Contact forces on a line: energy bounds for ABC with masses 4 : 1 : 3

Particles on a continuous line, at zero total momentum, have H = Σpᵢ²/2mᵢ − Σgᵢⱼ δ(xᵢ − xⱼ), with ħ = 1, masses m_A = 4, m_B = 1 and m_C = 3, and couplings g_AC = 2, g_BC = 3 and g_AB = 1, 2 or 5. Bound the bottom E of the spectrum of ABC, and test its stability.

Bounds given as decimals are rounded outwards (lower ones down, upper ones up), and decimal values of ε down. Percentages come from the printed numbers.

Pairs. If the kinetic energy is shared out as Σaᵢⱼpᵢⱼ², with pᵢⱼ conjugate to xᵢ − xⱼ, each attractive pair contributes at least −g²/4a. With μ the reduced mass, the naive a = 1/(4μ) drops the pairs' overall motion, and Hall and Post's a = (mᵢ + mⱼ)/(2μΣm) does not. Their optimized version also mixes spectators' momenta into each pᵢⱼ (particles are numbered alphabetically). Percentages are gaps to the best upper bound, relative to its size.
For g_AB = 1, the attractive pairs AB, AC and BC get a = (5/16, 7/48, 1/3) and E ≥ −4/5 − 48/7 − 27/4 ≥ −14.408 (64%), or a = (25/64, 49/192, 1/3) and E ≥ −16/25 − 192/49 − 27/4 ≥ −11.309 (29%). With p₁₂ = (p₁ − p₂)/2 + (3/14)p₃, p₁₃ = (p₁ − p₃)/2 − (3/26)p₂ and p₂₃ = (p₂ − p₃)/2 − (3/10)p₁, the shares can be a = (0.18692, 0.25506, 0.53356), rounded down, and E ≥ −9.476 (8.1%).
For g_AB = 2, the attractive pairs AB, AC and BC get a = (5/16, 7/48, 1/3) and E ≥ −16/5 − 48/7 − 27/4 ≥ −16.81 (51%), or a = (25/64, 49/192, 1/3) and E ≥ −64/25 − 192/49 − 27/4 ≥ −13.23 (19%). With p₁₂ = (p₁ − p₂)/2 + (11/54)p₃, p₁₃ = (p₁ − p₃)/2 − (1/30)p₂ and p₂₃ = (p₂ − p₃)/2 − (3/13)p₁, the shares can be a = (0.3129, 0.2307, 0.4614), rounded down, and E ≥ −12.41 (11%).
For g_AB = 5, the attractive pairs AB, AC and BC get a = (5/16, 7/48, 1/3) and E ≥ −20 − 48/7 − 27/4 = −941/28 (52%), or a = (25/64, 49/192, 1/3) and E ≥ −16 − 192/49 − 27/4 ≥ −26.67 (21%). With p₁₂ = (p₁ − p₂)/2 + (3/14)p₃, p₁₃ = (p₁ − p₃)/2 + (1/6)p₂ and p₂₃ = (p₂ − p₃)/2 − (1/18)p₁, the shares can be a = (0.5033, 0.1859, 0.3272), rounded down, and E ≥ −24.68 (12%).

Orderings. Cut space into the orderings of the particles, and split each contact's g into shares y and y′ for the two orderings that meet there. In one ordering, give the particles numbers u that step up by y from left to right. Completing the squares |∂ᵢΨ + 2mᵢuᵢΨ|², with Σmu shifted to 0, absorbs those shares and leaves the energy ε = −2[Σmu² − (Σmu)²/Σm], so E ≥ min ε. One choice is y = g/2. Another is Barta's, 2mᵢuᵢ = −∂ᵢ ln ψ for ψ = exp(−Σκᵢⱼ|xᵢ − xⱼ|) with κ = μg, and then ε is ψ's local energy. Mirror images are counted together.
For g_AB = 1, κ = 4/5 (AB), 24/7 (AC) and 9/4 (BC).
ordering | ε for y = g/2 | 2mu from ψ | its ε
ABC | −223/16 | −148/35, −29/20, 159/28 | −485/56
ACB | −175/16 | −148/35, 33/28, 61/20 | −7.118
BAC | −79/16 | −61/20, −92/35, 159/28 | −10.890
Halving is limited by ABC, where u = (0, 1/2, 2) and E ≥ −2[49/4 − (13/2)²/8] = −223/16 (59%). Barta's choice is limited by BAC, and gives E ≥ −10.890 (24%).
For g_AB = 2, κ = 8/5 (AB), 24/7 (AC) and 9/4 (BC).
ordering | ε for y = g/2 | 2mu from ψ | its ε
ABC | −343/16 | −176/35, −13/20, 159/28 | −8.75
ACB | −175/16 | −176/35, 33/28, 77/20 | −605/56
BAC | −7 | −77/20, −64/35, 159/28 | −13.21
Halving is limited by ABC, where u = (0, 1, 5/2) and E ≥ −2[79/4 − (17/2)²/8] = −343/16 (93%). Barta's choice is limited by BAC, and gives E ≥ −13.21 (19%).
For g_AB = 5, κ = 4 (AB), 24/7 (AC) and 9/4 (BC).
ordering | ε for y = g/2 | 2mu from ψ | its ε
ABC | −895/16 | −52/7, 7/4, 159/28 | −773/56
ACB | −175/16 | −52/7, 33/28, 25/4 | −1493/56
BAC | −295/16 | −25/4, 4/7, 159/28 | −1397/56
Halving is limited by ABC, where u = (0, 5/2, 4) and E ≥ −2[217/4 − (29/2)²/8] = −895/16 (153%). Barta's choice is limited by ACB, and gives E ≥ −1493/56 (21%).

Best shares. Maximizing min ε, with y + y′ ≥ g at each contact, is a convex problem, whose solution is rounded here. The last column compares its multipliers with the orderings' probabilities in the best one-term trial state, each rounded so that they add up to 1. For g_AB = 1:
ordering | y | ε | probability
ABC | −0.074, 1.59 | −8.797 | 0.229 / 0.235
ACB | 0.853, 1.41 | −8.796 | 0.396 / 0.424
BAC | 1.074, 1.147 | −8.800 | 0.375 / 0.341
So E ≥ −8.800, and with six decimals in y, E ≥ −8.798 (0.38%, 0.06 s).
For g_AB = 2:
ordering | y | ε | probability
ABC | 0.466, 1.326 | −11.17 | 0.231 / 0.252
ACB | 0.901, 1.674 | −11.17 | 0.384 / 0.388
BAC | 1.534, 1.099 | −11.18 | 0.385 / 0.360
So E ≥ −11.18, and with six decimals in y, E ≥ −11.172 (0.32%, 0.01 s).
For g_AB = 5:
ordering | y | ε | probability
ABC | 2.08, 0.36 | −22.29 | 0.253 / 0.295
ACB | 1.06, 2.64 | −22.29 | 0.338 / 0.310
BAC | 2.92, 0.94 | −22.36 | 0.409 / 0.395
So E ≥ −22.36, and with six decimals in y, E ≥ −22.32 (0.95%, 0.01 s).

Upper bounds. The state exp(−Σ c × gap between neighbours) is continuous if each rate c depends only on the two groups that the gap separates, and an ordering then has weight Π1/c, as does its mirror image.
For g_AB = 1, ψ has c = 148/35 (A|BC), 61/20 (B|AC) and 159/28 (C|AB), and the weighted mean of its unrounded ε gives E ≤ −8.711. Rates (4.5, 3.1, 5.6) give −8.739, and a sum of six such terms gives −8.765 (0.9 s).
For g_AB = 2, ψ has c = 176/35 (A|BC), 77/20 (B|AC) and 159/28 (C|AB), and the weighted mean of its unrounded ε gives E ≤ −11.08. Rates (5.3, 3.7, 5.7) give −11.116, and a sum of six such terms gives −11.136 (0.5 s).
For g_AB = 5, ψ has c = 52/7 (A|BC), 25/4 (B|AC) and 159/28 (C|AB), and the weighted mean of its ε gives E ≤ −21.85. Rates (7.9, 5.9, 6.2) give −22.02, and a sum of six such terms gives −22.11 (0.8 s).

Result. The same method bounds the fragments, whose energies are the break-up thresholds. For g_AB = 1, −8.798 ≤ E ≤ −8.765. The thresholds obey E(AC) ≥ −24/7, E(BC) ≥ −27/8 and E(AB) ≥ −2/5, so ABC is stable by at least 5.3. For g_AB = 2, −11.172 ≤ E ≤ −11.136. The thresholds obey E(AC) ≥ −24/7, E(BC) ≥ −27/8 and E(AB) ≥ −8/5, so ABC is stable by at least 7.7. For g_AB = 5, −22.32 ≤ E ≤ −22.11. The thresholds obey E(AB) ≥ −10, E(AC) ≥ −24/7 and E(BC) ≥ −27/8, so ABC is stable by at least 12.